Boundary terms in a cluster bound for the ionic Hubbard model on the chain at n = 1

Spin-½ electrons move on an infinite one-dimensional lattice with sites A and B in each cell. Each cell's bonds, with the far end's cell offset in brackets, are A–B, B–A(1). Each site has two bonds.

  H = −Σ_bonds t T_ij + Σ_sites [(U/2) q_i² + ε q_i],

with T_ij = Σ_σ (c†_iσ c_jσ + h.c.) and q_i = n_i − 1. Here t = 1 and U = 6; ε = −3 on A; ε = 3 on B. There is n = 1 electron per site, and e is the ground-state energy per site.

Take the cluster A0 B0 A1 B1, with sites numbered 1 to 4 in that order. Sites are named by position, so B1 is site B of cell 1. Which equalities between the means of equivalent operators raise its lower bound on e most, starting from equal weights?

Bounds are rounded outwards (lower ones down, upper ones up). Gaps and percentages come from the printed numbers.

Averaging a ground state over the lattice's symmetries keeps its energy and gives equivalent terms equal means. So if a cluster operator h has the same total coefficient, for each type of term, as one cell of H − μ Σ q_i, then 2e = ⟨h⟩, which is at least the lowest level λ of h over all sectors of particle number and Sᶻ. Each bound has its own best μ, and a cluster's means refer to a mixture of the lowest states of h with the right density. The cluster has the bonds 12 23 34. Equal weights give
  h = −(2/3)(T_12 + T_23 + T_34) + 1.5(q_1² + q_2² + q_3² + q_4²) − 1.5(q_1 + q_3) + 1.5(q_2 + q_4) − μ[0.5(q_1 + q_2 + q_3 + q_4)],
and e ≥ −1.1329 at μ ≈ 0.00. The largest sector has 36 states. Some of the means that should agree are (uncertified)
  q_1² 0.540, q_3² 0.486;
  q_1 0.524, q_3 0.445;
  q_2² 0.486, q_4² 0.540;
  q_2 −0.445, q_4 −0.524;
  T_12 1.458, T_23 0.740, T_34 1.458.

Upper bounds come from trial states. Uncorrelated sites, filled at random so as to minimize just the on-site terms, have energy 0. A Hartree–Fock state with no appreciable local spins and about equal densities on equivalent sites gives e ≤ −0.8438. A matrix-product state of bond dimension 16 gives e ≤ −0.9603. A gap is the distance from a lower bound to −0.9603, relative to the energy 0.9603 gained over the uncorrelated sites.

If operators F and G are equivalent in the lattice, a multiple of F − G may be added to h, and the best one forces ⟨F⟩ = ⟨G⟩. We write S_i for the spin at i, X_ij = Σ_σ (c†_iσ c_jσ + h.c.)(n_i,−σ − ½), Y_ij = Σ_σ (c†_iσ c_jσ + h.c.)(n_i,−σ − n_j,−σ)² and R_kij = c†_k↑ c†_k↓ (c_i↓ c_j↑ + c_j↓ c_i↑) + h.c. For the five types of operator whose means disagree most, among simple ones on up to three orbitals, imposing just the most violated relation gives
  Y_12 − Y_23, with mean 0.832: e ≥ −1.0747;
  T_12 − T_23, with mean 0.718: e ≥ −1.0824;
  X_23 − X_43, with mean 0.350: e ≥ −1.0694;
  X_12 − X_32, with mean 0.350: e ≥ −1.0694;
  S_2·S_3 − S_1·S_2, with mean 0.231: e ≥ −1.0930.
Each step below makes such trials and keeps the best, reoptimizing all coefficients. An arrow is a translation, and ~ another symmetry.
step | F | G | their sites | ⟨F⟩, ⟨G⟩ before | both after | lower bound | its rise as a share of the starting gap
1 | X_23 | X_43 | B0 A1 ~ B1 A1 | −0.213, −0.563 | −0.395 | −1.0694 | 37%
2 | Y_34 | Y_23 | A1 B1 ~ B0 A1 | 1.198, 0.855 | 1.019 | −1.0574 | 7.0%
3 | q_1 T_23 | q_3 T_12 | A0 B0 A1 ~ A1 A0 B0 | 0.740, 0.551 | 0.614 | −1.0521 | 3.1%
4 | R_312 | R_123 | A1 A0 B0 ~ A0 B0 A1 | 0.017, −0.027 | −0.002 | −1.0503 | 1.0%
5 | q_2 q_1² | q_4 q_3² | B0 A0 → B1 A1 | −0.346, −0.381 | −0.343 | −1.0487 | 0.9%
6 | q_3² T_12 | q_1² T_23 | A1 A0 B0 ~ A0 B0 A1 | 0.586, 0.566 | 0.587 | −1.0455 | 1.9%
7 | T_12 | T_34 | A0 B0 → A1 B1 | 1.150, 1.111 | 1.124 | −1.0427 | 1.6%
8 | q_2² | q_4² | B0 → B1 | 0.505, 0.494 | 0.504 | −1.0424 | 0.2%
9 | q_1 | q_3 | A0 → A1 | 0.482, 0.474 | 0.476 | −1.0414 | 0.6%
10 | q_2 | q_4 | B0 → B1 | −0.473, −0.479 | −0.477 | −1.0404 | 0.6%
11 | X_34 | X_32 | A1 B1 ~ A1 B0 | 0.404, 0.400 | 0.403 | −1.0400 | 0.2%
12 | q_2² T_34 | q_4² T_23 | B0 A1 B1 ~ B1 B0 A1 | 0.592, 0.587 | 0.588 | −1.0399 | 0.1%

Steps 1, 2, 3, 4, 5, 6, 11 and 12 bring in operators that h did not contain. Rounded to three decimals, the final certificate, at μ = −0.527, adds to h
  −0.425(X_23 − X_43) + 0.305(Y_34 − Y_23) + 0.783(q_1 T_23 − q_3 T_12) + 0.005(R_312 − R_123) − 0.019(q_2 q_1² − q_4 q_3²) + 0.622(q_3² T_12 − q_1² T_23) + 0.035(T_12 − T_34) + 1.573(q_2² − q_4²) − 0.117(q_1 − q_3) + 1.871(q_2 − q_4) + 0.518(X_34 − X_32) + 0.048(q_2² T_34 − q_4² T_23).
With 0, 1, 2, … electrons the lowest levels are about 4.95, 1.24, −1.58, −2.080, −2.080, −2.081, −1.91, 0.11, 7.05. The proved minimum gives e ≥ −2.0808/2 = −1.0404. A separate certificate, not shown, has less rounded coefficients, and its own minimum over all particle numbers gives −1.0399.

Optimizing the weights of H's terms imposes 6 relations and gives −1.0414. Whole families, with P_ij = c†_i↑ c†_i↓ c_j↓ c_j↑ + h.c. and S_ij = ½ c†_i σ c_j + h.c. (σ being the Pauli matrices), add to that:
family | more relations | lower bound | share of that gap closed
+ q_i q_j² | 6 | −1.0399 | 1.8%
+ X_ij | 6 | −1.0399 | 1.8%
+ Y_ij | 2 | −1.0403 | 1.4%
+ R_kij | 2 | −1.0407 | 0.9%
+ q_k S_i·S_j | 2 | −1.0412 | 0.2%
+ the families on up to two orbitals together | 22 | −1.0399 | 1.8%
+ the families on up to three orbitals together | 34 | −1.0399 | 1.8%
The single families' largest mismatches at the optimized weights are q_3 q_1² 0.233 against q_1 q_3² 0.230; X_43 −0.394 against X_21 −0.405; Y_23 1.000 against Y_12 0.992; R_123 0.024 against R_312 0.007; q_3 S_1·S_2 −0.091 against q_1 S_2·S_3 −0.094.
The families q_k² T_ij, P_ij, q_i² q_j², S_k·S_ij, q_k² S_i·S_j, S_i·S_j, q_i q_j and q_k T_ij, with 16 relations in all, gain next to nothing alone and have no row. The last row took <0.1 s from a warm start, and the twelve chosen relations reach 100% of its gain over their starting point.

The gap 0.0796 of the best bound splits among the terms of H by the difference of their uncertified means:
term | coefficient per site | mean in the bound | in the best trial state | part of the gap
q_i² on A | 1.5 | 0.5053 | 0.5571 | 0.0777
q_i on A | −1.5 | 0.4775 | 0.5323 | −0.0822
q_i² on B | 1.5 | 0.5053 | 0.5571 | 0.0777
q_i on B | 1.5 | −0.4775 | −0.5323 | −0.0822
T_ij | −1 | 1.1232 | 1.0345 | 0.0887
These approximate parts add up to 0.0797.

Result: −1.0399 ≤ e ≤ −0.9603, a gap of 8.3%. The lower bound comes from the separate certificate for step 12. The best mean-field energy found, −0.8438, is too high by 0.1165 to 0.1961.